Ising model on the close-packed bilayer: how to share the energy among clusters

The infinite close-packed bilayer consists of the integer points (x, y, z) with z = 0 or 1 and x − y ≡ z mod 3, with metric R² = x² + xy + y² + 2z². Each site has a spin σ = ±1, and H = Σ J σᵢσⱼ, counting each pair once, with couplings labelled by symmetry class.

class | R² | example | pairs per site
1 | 3 | (0,0,0) to (1,1,0), Δz = 0 | 3
1′ | 3 | (0,0,0) to (1,0,1), Δz = ±1 | 3/2
2 | 6 | (0,0,0) to (0,2,1) | 3/2
3′ | 9 | (0,0,0) to (2,1,1), Δz = ±1 | 3

Bound the ground-state energy per site, E₀, for (J₁, J₁′, J₂, J₃′) = (10, −1, −1, 3), (6, −6, 1, 1) and (5, 1, 1, −3).

With spatial averages C = ⟨σᵢσⱼ⟩, the energy per site is E = 3J₁C₁ + (3/2)J₁′C₁′ + (3/2)J₂C₂ + 3J₃′C₃′. If a cluster's energy ε averages to E over its symmetry images, then E₀ ≥ min ε. Equal shares divide each coefficient by the number of such terms in the cluster. Optimized shares, from a linear program, move weight between terms that are congruent under the lattice's symmetries. Consistent marginals also allow differences of congruent products that are not in H, which average to zero too. Every bound is checked exactly on all states. The clusters need not be nested, and a site's letter also stands for its value.

sites | cluster | terms in C₁, C₁′, C₂, C₃′ | states up to symmetry
6 | a (2,−1,0), b (0,0,0), c (1,1,0), d (1,0,1), e (2,1,1), f (0,2,1) | 6, 5, 2, 2 | 24
8 | a (0,0,0), b (1,1,0), c (−1,2,0), d (0,3,0), e (0,−1,1), f (1,0,1), g (−1,1,1), k (0,2,1) | 10, 8, 3, 4 | 88
10 | a (0,0,0), b (1,1,0), c (−1,2,0), d (2,2,0), e (0,3,0), f (1,0,1), g (−1,1,1), k (2,1,1), l (0,2,1), m (1,3,1) | 14, 11, 6, 6 | 288
12 | a (2,−1,0), b (0,0,0), c (−2,1,0), d (1,1,0), e (−1,2,0), f (0,3,0), g (0,−1,1), k (1,0,1), l (−1,1,1), m (2,1,1), o (0,2,1), p (−2,3,1) | 18, 12, 9, 12 | 430

The 6-site cluster can be checked by hand. The table below lists its states up to symmetry and a flip of all spins, with their sums of the terms in C₁, C₁′, C₂, C₃′, and their energies.
For (10, −1, −1, 3), equal shares for (C₁, C₁′, C₂, C₃′) are (5, −3/10, −3/4, 9/2), which gives ε₁ ≥ −104/5. Adding −(2/5)(ab + ef) + (1/5)(ac + bc + de + df), which averages to 0, gives ε₁′ ≥ −20.
For (6, −6, 1, 1), equal shares are (3, −9/5, 3/4, 3/2), which gives ε₂ ≥ −159/10. Adding (11/10)(ab + ef) − (11/20)(ac + bc + de + df), which averages to 0, gives ε₂′ ≥ −23/2.
For (5, 1, 1, −3), equal shares are (5/2, 3/10, 3/4, −9/2), which gives ε₃ ≥ −79/5. Adding −(2/5)(ab + ef) + (1/5)(ac + bc + de + df), which averages to 0, gives ε₃′ ≥ −15.

abcdef | sums of its terms | 20ε₁ | 10ε₁′ | 20ε₂ | 10ε₂′ | 20ε₃ | 10ε₃′
++++++ | 6, 5, 2, 2 | 720 | 360 | 270 | 135 | 180 | 90
+++++− | 2, 3, 0, 0 | 182 | 95 | 12 | −5 | 118 | 63
++++−− | 2, 1, −2, −2 | 44 | 14 | −6 | 19 | 256 | 120
+++−++ | 2, −1, 2, 2 | 356 | 170 | 246 | 145 | −56 | −36
+++−+− | 2, −3, 0, 0 | 218 | 113 | 228 | 103 | 82 | 45
+++−−− | 6, −5, −2, −2 | 480 | 240 | 450 | 225 | 420 | 210
++−++− | −2, 1, 0, 0 | −206 | −107 | −156 | −67 | −94 | −51
++−+−− | −2, 3, −2, −2 | −368 | −200 | −318 | −115 | 68 | 18
++−−++ | −2, −3, 2, 2 | −32 | −32 | 78 | 83 | −268 | −150
++−−+− | −2, −1, 0, 0 | −194 | −101 | −84 | −31 | −106 | −57
+−+++− | −2, 1, 2, −2 | −416 | −200 | −186 | −115 | 116 | 66
+−++−+ | −2, 1, −2, 2 | 4 | 10 | −126 | −85 | −304 | −144
+−+−+− | −2, −1, 2, −2 | −404 | −194 | −114 | −79 | 104 | 60
+−+−−+ | −2, −1, −2, 2 | 16 | 16 | −54 | −49 | −316 | −150

For (10, −1, −1, 3), take σ = −1 only where x + y ≡ 0 mod 2 (4-site cell). Its moments (C₁, C₁′, C₂, C₃′) are (−1/3, −1/3, 1, −1/3), so E₀ ≤ −14. The table gives a lowest state of each cluster under equal shares, and its lower bounds. Gaps, in brackets, are relative to the ordering energy (a uniformly random configuration’s energy minus this one’s), 14. Consistent marginals gain nothing over optimized shares on these clusters.

sites | lowest state | equal | optimized
6 | +−+++− | −104/5 (49%) | −20 (43%)
8 | +−−++−−+ | −57/2 (104%) | −14
10 | +−++−+−−+− | −1305/77 (21%) | −14
12 | +−+−−++−−+−+ | −41/2 (46%) | −14

So E₀ = −14. On 6 sites equal shares pick +−+++−, which, averaged over the cluster's symmetries, gives ⟨ac⟩ = 0 but ⟨ab⟩ = −1, although these are congruent.

For (6, −6, 1, 1), take σ = −1 only where y ≡ 0, 1 mod 4 (8-site cell). Its moments are (−1/3, 1/3, −1/3, −1/3), so E₀ ≤ −21/2. Gaps, in brackets, are relative to the ordering energy, 21/2. Consistent marginals gain nothing over optimized shares on these clusters. An entry “same” repeats the bound to its left.

sites | lowest state | equal | optimized
6 | ++−+−− | −159/10 (51%) | −23/2 (9.5%)
8 | +−−++−−+ | −123/10 (17%) | −21/2
10 | ++−−++−−++ | −1797/154 (11%) | −21/2
12 | ++−−+−−++−−+ | −21/2 | same

So E₀ = −21/2.

For (5, 1, 1, −3), take σ = −1 only where x + y + z ≡ 0 mod 2 (4-site cell). Its moments are (−1/3, 1/3, −1, 1/3), so E₀ ≤ −9. Gaps, in brackets, are relative to the ordering energy, 9. Consistent marginals gain nothing over optimized shares on these clusters.

sites | lowest state | equal | optimized
6 | +−+−−+ | −79/5 (76%) | −15 (67%)
8 | +−−+−++− | −39/2 (117%) | −9
10 | +−++++++−+ | −865/77 (25%) | −9
12 | +−+−−+−++−+− | −31/2 (72%) | −9

So E₀ = −9.

The linear programs for the two largest clusters took 0.1 s on 10 sites and 0.1 s on 12 sites.